Ground-state bootstrap of coupled anharmonic modes

On the whole of ℝ², with ħ = 1, H = ½(p_x² + p_y²) + V and
  V = −x² + 0.25x⁴ + 0.5y² + y⁴ − 0.25x²y².
Bound the ground energy E₀ on both sides.

Bounds, including derived ones, are rounded outwards (lower ones down, upper ones up). Widths and growth factors come from the printed numbers, and keep two significant digits.

The ground state is invariant under y → −y and x → −x. The partial derivatives of V are
  V_x = x³ − 0.5xy² − 2x
  V_y = −0.5x²y + 4y³ + y
Stationarity, ⟨[H, O]⟩ = 0, gives
  O = xp_x: ⟨p_x²⟩ = ⟨x⁴⟩ − 0.5⟨x²y²⟩ − 2⟨x²⟩
  O = yp_y: ⟨p_y²⟩ = −0.5⟨x²y²⟩ + 4⟨y⁴⟩ + ⟨y²⟩
So E₀ = ⟨ε⟩, with ε = 0.75x⁴ − 0.75x²y² + 3y⁴ − 2x² + y².

Every state has ⟨O†O⟩ ≥ 0, and the ground state also has ⟨O†[H, O]⟩ ≥ 0, as O cannot lower its energy. For O = ∂_x + W, with a polynomial W, these are ⟨P⟩ ≥ 0 and ⟨N⟩ ≥ 0, where
  P = xV_x + W² − W_x, N = ½V_xx − 2WV_x + 0.5|∇W|², and likewise in the other variables.

From below:
  O = ∂_x + 0.2x: P₁ = x⁴ − 0.5x²y² − 1.96x² − 0.2
  O = ∂_y + 1.2y: P₂ = −0.5x²y² + 4y⁴ + 2.44y² − 1.2
  ε − 0.5P₁ − 0.5P₂ = 0.25x⁴ − 0.25x²y² + y⁴ − 1.02x² − 0.22y² + 0.7
This equals −0.5 + vᵀGv, where the positive pivots of G's Gaussian elimination show that it is a sum of squares:
  v = (y², x², 1), G = [1, −0.125, −0.11; −0.125, 0.25, −0.51; −0.11, −0.51, 1.2], pivots ≈ 1.0, 0.23, 0.017
Hence E₀ ≥ −0.5.

From above:
  O = ∂_x + 1.2x: N₃ = −2.4x⁴ + 1.2x²y² + 6.3x² − 0.25y² − 0.28
  O = ∂_y + 2.6y: N₄ = 2.6x²y² − 20.8y⁴ − 0.25x² + 0.8y² + 3.88
  −ε − 0.32N₃ − 0.2N₄ = 0.018x⁴ − 0.154x²y² + 1.16y⁴ + 0.034x² − 1.08y² − 0.6864
This equals −0.99 + vᵀGv:
  v = (y², x², 1), G = [1.16, −0.077, −0.54; −0.077, 0.018, 0.017; −0.54, 0.017, 0.3036], pivots ≈ 1.2, 0.013, 0.025
Hence E₀ ≤ 0.99.

From below:
  O = ∂_x − 0.85x + 0.42x³ − 0.13xy²: P₅ = 0.1764x⁶ − 0.1092x⁴y² + 0.0169x²y⁴ + 0.286x⁴ − 0.279x²y² − 2.5375x² + 0.13y² + 0.85
  O = ∂_x − 1.1x + 0.44x³ − 0.04xy²: N₆ = −0.88x⁶ + 0.52x⁴y² − 0.04x²y⁴ + 4.8312x⁴ − 1.3096x²y² + 0.0008y⁴ − 4.352x² − 0.206y² − 0.395
  O = ∂_y + 1.4y − 0.1x²y + 0.63y³: P₇ = 0.01x⁴y² − 0.126x²y⁴ + 0.3969y⁶ − 0.78x²y² + 5.764y⁴ + 0.1x² + 1.07y² − 1.4
  O = ∂_y + 1.4y − 0.1x²y + 0.63y³: N₈ = −0.1x⁴y² + 1.43x²y⁴ − 5.04y⁶ + 0.005x⁴ + 1.431x²y² − 10.67395y⁴ − 0.39x² + 5.846y² + 1.48
  ε − 0.59P₅ − 0.12N₆ − 0.6P₇ − 0.048N₈ = 0.001524x⁶ + 0.000828x⁴y² + 0.001789x²y⁴ + 0.00378y⁶ + 0.001276x⁴ − 0.028926x²y² + 0.0538536y⁴ − 0.021915x² + 0.025412y² + 0.31486
This equals 0.28 + 0.00378y⁶ + Σ vᵀGv:
  v = (y², x², 1), G = [0.0538536, −0.012963, 0.012706; −0.012963, 0.008676, −0.0156075; 0.012706, −0.0156075, 0.03486], pivots ≈ 0.054, 0.0056, 0.0035
  v = (xy², x³, x), G = [0.001789, 0.000414, −0.0015; 0.000414, 0.001524, −0.0037; −0.0015, −0.0037, 0.0093], pivots ≈ 0.0018, 0.0014, 1.7×10⁻⁴
Hence E₀ ≥ 0.28.

Give weight 1 to x and y and weight 2 to each momentum. Both conditions, for all O up to a total weight, and stationarity, for products of two such O, form a semidefinite program in the moments. Its least and greatest ⟨H⟩ bound E₀, and its duals are checked exactly. The width between the bounds is relative to the zero-point energy, E₀ − min V ≈ 1.42.

constraints | free moments | lower | upper | width | seconds
⟨V⟩ with position moments only | 5 | −1.0001 | none | — | 0.04
weight 2, without ⟨O†[H, O]⟩ ≥ 0 | 5 | −0.49 | none | — | 0.03
weight 2 (8 operators) | 5 | −0.49 | 0.94 | 1.0 | 0.07
weight 3 (16 operators) | 10 | 0.356 | 0.65 | 0.21 | 0.1
weight 4 (30 operators) | 16 | 0.4164 | 0.513 | 0.068 | 0.2
weight 5 (50 operators) | 25 | 0.417723 | 0.432 | 0.010 | 0.4
weight 6 (80 operators) | 35 | 0.41775332 | 0.41811 | 2.5×10⁻⁴ | 1
weight 7 (120 operators) | 49 | 0.41775419 | 0.4177558 | 1.1×10⁻⁶ | 3
weight 8 (175 operators) | 64 | 0.41775421 | 0.41775423 | 1.4×10⁻⁸ | 10

Trial states give E₀ ≤ 0.4200 (Hartree product) and E₀ ≤ 0.41775423 (44 oscillator states a variable). The bootstrap's upper bound passes the first at weight 6.

With constraints left out at weight 6, each bound's distance from the opposite end of the best interval, [0.41775421, 0.41775423], grows by the factor in brackets:

restriction | lower | upper
momenta appear in no product | 0.31 (×1.2×10⁵) | 0.73 (×880)
⟨O†O⟩ only without momenta | 0.417705 (×54) | 0.4208 (×8.6)
⟨O†[H, O]⟩ ≥ 0 only to weight 5, stationarity kept | 0.417723 (×34) | 0.432 (×40)
no O of weight 6 acts on x | 0.417723 (×34) | 0.432 (×40)
no O of weight 6 acts on y | 0.4177464 (×8.6) | 0.41821 (×1.3)

The same constraints bound other means. The further columns are uncertified.

mean of | certified at weight 6 | a loose optimum at weight 2, without ⟨O†[H, O]⟩ ≥ 0 | Hartree product state
x² | [1.33416, 1.33452] | 2.253 | 1.33
y² | [0.27749, 0.27751] | 0.41 | 0.28
x²y² | [0.38841, 0.38853] | 0.92 | 0.37
x⁴ | [3.2949, 3.2964] | 5.076 | 3.28
p_x² | [0.43236, 0.43309] | 0.11 | 0.43

The loose optimum has ⟨x⁴⟩/⟨x²⟩² = 1.00, as if |x| took a single value, while the true ratio is in [1.850, 1.852]. O = x − 0.08x³ + 0.01xy² has zero mean, ⟨O[H, O]⟩ ≤ 0.2767 and ⟨O²⟩ ≥ 0.8814, so E₁ − E₀ ≤ 0.314 (diagonalization gives 0.297). The variance of y is at least 0.277, so the dipole sum rule makes its polarizability at least 4 × 0.277² ≥ 0.306.